Seven quantum particles joined as a network of 10 bonds: bounds from springs

Seven distinguishable particles of mass 1 move in the three-dimensional continuum at zero total momentum. They are bonded along 12, 16, 23, 27, 34, 35, 37, 45, 56, 67, and H = Σpᵢ²/2mᵢ + Σ_bonds v(r), with ħ = 1. Bound the ground-state energy E for v = √r and v = r⁴.

Bounds are rounded outwards (lower ones down, upper ones up), and the constants in their formulas in the safe direction. Percentages come from the printed numbers.

If the kinetic energy is at least Σap², with each p conjugate to its bond, then E is at least the sum of the lowest levels e(a) of ap² + v. The naive split divides each particle's 1/2m equally among its bonds. Any springs kr²/2 on the bonds give a split that wastes nothing: if their ground state has ⟨r²⟩ = (3/2)D on a bond, then a = kD²/2 and p = Σₗ⟨rₗ·r⟩pₗ/⟨r²⟩ (optimized Hall–Post). In the tables D, a and e are rounded down in turn, and sums count each bond of a row. For k = 1 the normal modes' z = ω² solve (z² − 8z + 14)(z⁴ − 12z³ + 50z² − 84z + 47) = 0, and are 1.15, 2.23, 2.59, 3.77, 4.85, 5.41, so Σω = ΣD ≈ 10.6.
bonds | naive a | D | a
12 | 1/4 + 1/6 = 5/12 | 1.13968 | 0.64943
16 | 1/4 + 1/6 = 5/12 | 1.13872 | 0.64834
23 | 1/6 + 1/8 = 7/24 | 1.01585 | 0.51597
27 | 1/6 + 1/6 = 1/3 | 1.02953 | 0.52996
34 | 1/8 + 1/4 = 3/8 | 1.07978 | 0.58296
35 | 1/8 + 1/6 = 7/24 | 0.98929 | 0.48934
37 | 1/8 + 1/6 = 7/24 | 0.99949 | 0.49949
45 | 1/4 + 1/6 = 5/12 | 1.10365 | 0.60902
56 | 1/6 + 1/6 = 1/3 | 1.08997 | 0.59401
67 | 1/6 + 1/6 = 1/3 | 1.05939 | 0.56115

For v = √r, scaling gives e(a) ≥ 1.83339 a^(1/5). The best springs obey k ∝ 1/D^(3/4), solved by iteration (0.06 s) and rounded.
bond | naive e | e at k = 1 | tuned k | D | a | e
12 | 1.538 | 1.68174 | 0.87 | 1.20994 | 0.63682 | 1.67516
16 | 1.538 | 1.68118 | 0.87 | 1.21133 | 0.63828 | 1.67593
23 | 1.432 | 1.60612 | 0.98 | 1.03238 | 0.52224 | 1.61001
27 | 1.471 | 1.61474 | 0.97 | 1.04980 | 0.53450 | 1.61750
34 | 1.506 | 1.64582 | 0.92 | 1.11916 | 0.57615 | 1.64195
35 | 1.432 | 1.58919 | 1 | 1.00687 | 0.50689 | 1.60043
37 | 1.432 | 1.59573 | 1 | 1.00901 | 0.50905 | 1.60179
45 | 1.538 | 1.66027 | 0.91 | 1.14861 | 0.60028 | 1.65548
56 | 1.471 | 1.65201 | 0.92 | 1.13080 | 0.58820 | 1.64876
67 | 1.471 | 1.63331 | 0.94 | 1.09361 | 0.56211 | 1.63387
Summing over bonds gives E ≥ 14.829 (naive), 16.36011 (k = 1) and 16.36088 (tuned k). Parabolas α + 0.201 kr²/2 that touch v lie above it, so envelope theory gives Σα + (3/2)Σω ≤ 10.387 + 15.444 × √0.201, and E ≤ 17.312. A Gaussian with variances sD has ⟨H⟩ ≤ 3.8609/s + 12.629 s^(1/4), so E ≤ 16.435 at s = 1.17. Write it as exp(−ρ²/4s). Any function of this hyperradius ρ sees at most −0.85798∇² + 6.1961 √ρ in 18 dimensions, the operator that reproduces those terms, so E ≤ 16.420.
Thus 16.36088 ≤ E ≤ 16.420. Relative to the best upper bound, the three splits fall short by 9.7%, 0.36% and 0.36%, and the envelope misses by 5.4%. Tuning the springs closes 1% of the gap left at k = 1.

For v = r⁴, scaling gives e(a) ≥ 3.79967 a^(2/3). The best springs obey k ∝ D, solved by iteration (0.06 s) and rounded.
bond | naive e | e at k = 1 | tuned k | D | a | e
12 | 2.119 | 2.84949 | 1 | 1.14718 | 0.65801 | 2.87453
16 | 2.119 | 2.84630 | 1 | 1.14447 | 0.65490 | 2.86547
23 | 1.671 | 2.44434 | 0.92 | 1.05399 | 0.51101 | 2.42865
27 | 1.826 | 2.48832 | 0.93 | 1.06459 | 0.52700 | 2.47905
34 | 1.975 | 2.65158 | 0.96 | 1.10535 | 0.58646 | 2.66218
35 | 1.671 | 2.35949 | 0.9 | 1.02620 | 0.47388 | 2.30953
37 | 1.671 | 2.39201 | 0.91 | 1.04112 | 0.49318 | 2.37182
45 | 2.119 | 2.73002 | 0.98 | 1.12317 | 0.61814 | 2.75721
56 | 1.826 | 2.68498 | 0.97 | 1.11200 | 0.59972 | 2.70216
67 | 1.826 | 2.58502 | 0.95 | 1.08620 | 0.56041 | 2.58275
Summing over bonds gives E ≥ 18.823 (naive), 26.03155 (k = 1) and 26.03335 (tuned k). Parabolas α + 3.61 kr²/2 that touch v lie below it, so envelope theory gives Σα + (3/2)Σω ≥ −7.392 + 15.592 × √3.61, and E ≥ 22.232. A Gaussian with variances sD has ⟨H⟩ ≤ 3.8981/s + 178.61 s², so E ≤ 26.362 at s = 0.222. Functions of its hyperradius see at most −0.86625∇² + 0.49614 ρ⁴ in 18 dimensions, so E ≤ 26.275.
Thus 26.03335 ≤ E ≤ 26.275. Relative to the best upper bound, the three splits fall short by 28%, 0.93% and 0.92%, and the envelope misses by 15%. Tuning the springs closes under 1% of the gap left at k = 1.